Cutting a C₂₂H₁₆ hydrocarbon with four hexagons into fragments: lower bounds in the Hubbard model

The molecule is C₂₂H₁₆, with the SMILES c1ccc(-c2ccc3cc(-c4ccccc4)ccc3c2)cc1. Its 22 carbons, numbered in that order, have one π orbital each, and the 25 bonds are 1–2–…–16, 17–18–19–20, 21–22, 1–22, 4–21, 5–20, 8–19, 10–17 and 11–16. The Hamiltonian is H = −t Σ hᵢⱼ + U Σ nᵢ↑nᵢ↓, where hᵢⱼ = Σσ (c†ᵢσ cⱼσ + h.c.) hops along a bond. Here t = 1 and U = 6, so energies are in units of t.

We bound E₀, the lowest energy of this finite lattice model with 22 π electrons, using interacting pieces of at most six atoms.

Bounds are rounded outwards (lower ones down, upper ones up, after a tiny safety margin that can shift even round values). Gaps and percentages come from the printed numbers.

From above, the best determinant found, which breaks spin symmetry with |n↑ − n↓| up to 0.89, gives −8.036 and a matrix-product state of bond dimension 300 gives E₀ ≤ −10.342, with a hopping energy of −19.2. For a lower bound, put xᵢ = nᵢ − 1 and qᵢ = xᵢ²/2. Since Σxᵢ = 0, the on-site terms equal 6Σqᵢ. If H is cut into pieces, E₀ is at least the sum of their lowest eigenvalues, each taken over all electron numbers N and spins S (Anderson's bound).

Start with the bonds. Each term is shared equally among those of the 25 pieces that contain it. Like pieces share a row.

piece | how many | N, S | energy ≥
−h₁₂ + 3(q₁ + q₂) | 10 | 2, 0 | −1.0001
−h₃₄ + 3q₃ + 2q₄ | 12 | 2, 0 | −1.1085
−h₄₅ + 2(q₄ + q₅) | 3 | 2, 0 | −1.2361

So E₀ ≥ −10×1.0001 − 12×1.1085 − 3×1.2361 = −27.0113. The pieces' ground states disagree: ⟨q₄⟩ is 0.117 in {3, 4} but 0.138 in {4, 5} (the symmetry-averaged trial state has 0.078). Moving a little of a term to the piece where it contributes the higher energy raises the sum.

The next table tunes the shares, then adds a free-electron piece that spans the whole graph (its minimum is −Σ|one-electron levels|), and then lets overlapping pieces trade terms Sᵢ·Sⱼ, xᵢxⱼ and longer hops that cancel in the sum. A linking piece is a bond that those rings miss, with its neighbours if that makes at most six.

pieces | how many | atoms in each | equal | tuned | free piece | trades | gap/hopping energy | seconds
bonds | 25 | 2 | −27.02 | −26.91 | −22.83 | −22.83 | 65% | 1.5
stars (an atom and its neighbours) | 22 | 3–4 | −15.73 | −13.01 | −13.01 | −12.87 | 13% | 4.1
connected triples | 34 | 3 | −17.16 | −14.87 | −14.87 | −14.84 | 23% | 5.4
hexagons with linking pieces | 6 | 6 | −13.17 | −11.94 | −11.94 | −11.79 | 7.5% | 14
connected sets of four | 52 | 4 | −16.63 | −12.46 | −12.46 | −12.06 | 8.9% | 22
bonds with all their neighbours | 25 | 4–6 | −15.08 | −11.97 | −11.97 | −11.71 | 7.1% | 34

For the bonds with all their neighbours, the three steps remove 66%, 0% and 5% of the equal shares' gap.

Here is a whole certificate on the hexagons with linking pieces, with the shares from the column “trades” rounded. One piece is left with no terms. Copies are images under the symmetries of H. A piece's slack is its mean in the symmetry-averaged trial state less its bound.

piece | copies | N, S | energy ≥ | slack
−(h₁₂ + h₁,₂₂ + h₂₃ + h₂₁,₂₂) − 0.55(h₃₄ + h₄,₂₁) + 6(q₁ + q₂ + q₂₂) + 5.5(q₃ + q₂₁) − 0.15q₄ − 0.6(x₃x₄ + x₄x₂₁) + 0.25x₃x₂₁ − 0.3(S₃·S₄ + S₄·S₂₁) − 0.35S₃·S₂₁ | 2 | 6, 0 | −2.159 | 0.050
−0.45(h₃₄ + h₄,₂₁) − h₄₅ − 0.4h₅₆ − 0.5h₅,₂₀ + 0.5(q₃ + q₂₁) + 6.15q₄ + 5.2q₅ + 0.4q₆ + 0.15q₂₀ + 0.6(x₃x₄ + x₄x₂₁) − 0.25x₃x₂₁ + 0.45x₅x₆ − 0.2x₅x₂₀ − 0.45x₆x₂₀ + 0.3(S₃·S₄ + S₄·S₂₁ + S₅·S₆) + 0.35S₃·S₂₁ + 0.1S₅·S₂₀ + 0.2S₆·S₂₀ | 2 | 6, 0 | −1.485 | 0.202
−0.6h₅₆ − 0.5(h₅,₂₀ + h₈,₁₉) − (h₆₇ + h₇₈ + h₁₉,₂₀) + 0.8q₅ + 5.6q₆ + 6q₇ + 2.85q₈ + 3.15q₁₉ + 5.85q₂₀ − 0.45x₅x₆ + 0.2x₅x₂₀ + 0.45x₆x₂₀ − 0.3S₅·S₆ − 0.1S₅·S₂₀ − 0.2S₆·S₂₀ | 2 | 6, 0 | −2.255 | 0.475

So E₀ ≥ −2×2.159 − 2×1.485 − 2×2.255 = −11.798. The slacks of all copies add up to 1.454, which is this certificate's gap up to rounding, and 65% of that lies in the piece on {5, 6, 7, 8, 19, 20} and its image. The best entry in the table of all the cuts gives −11.71 ≤ E₀ ≤ −10.342.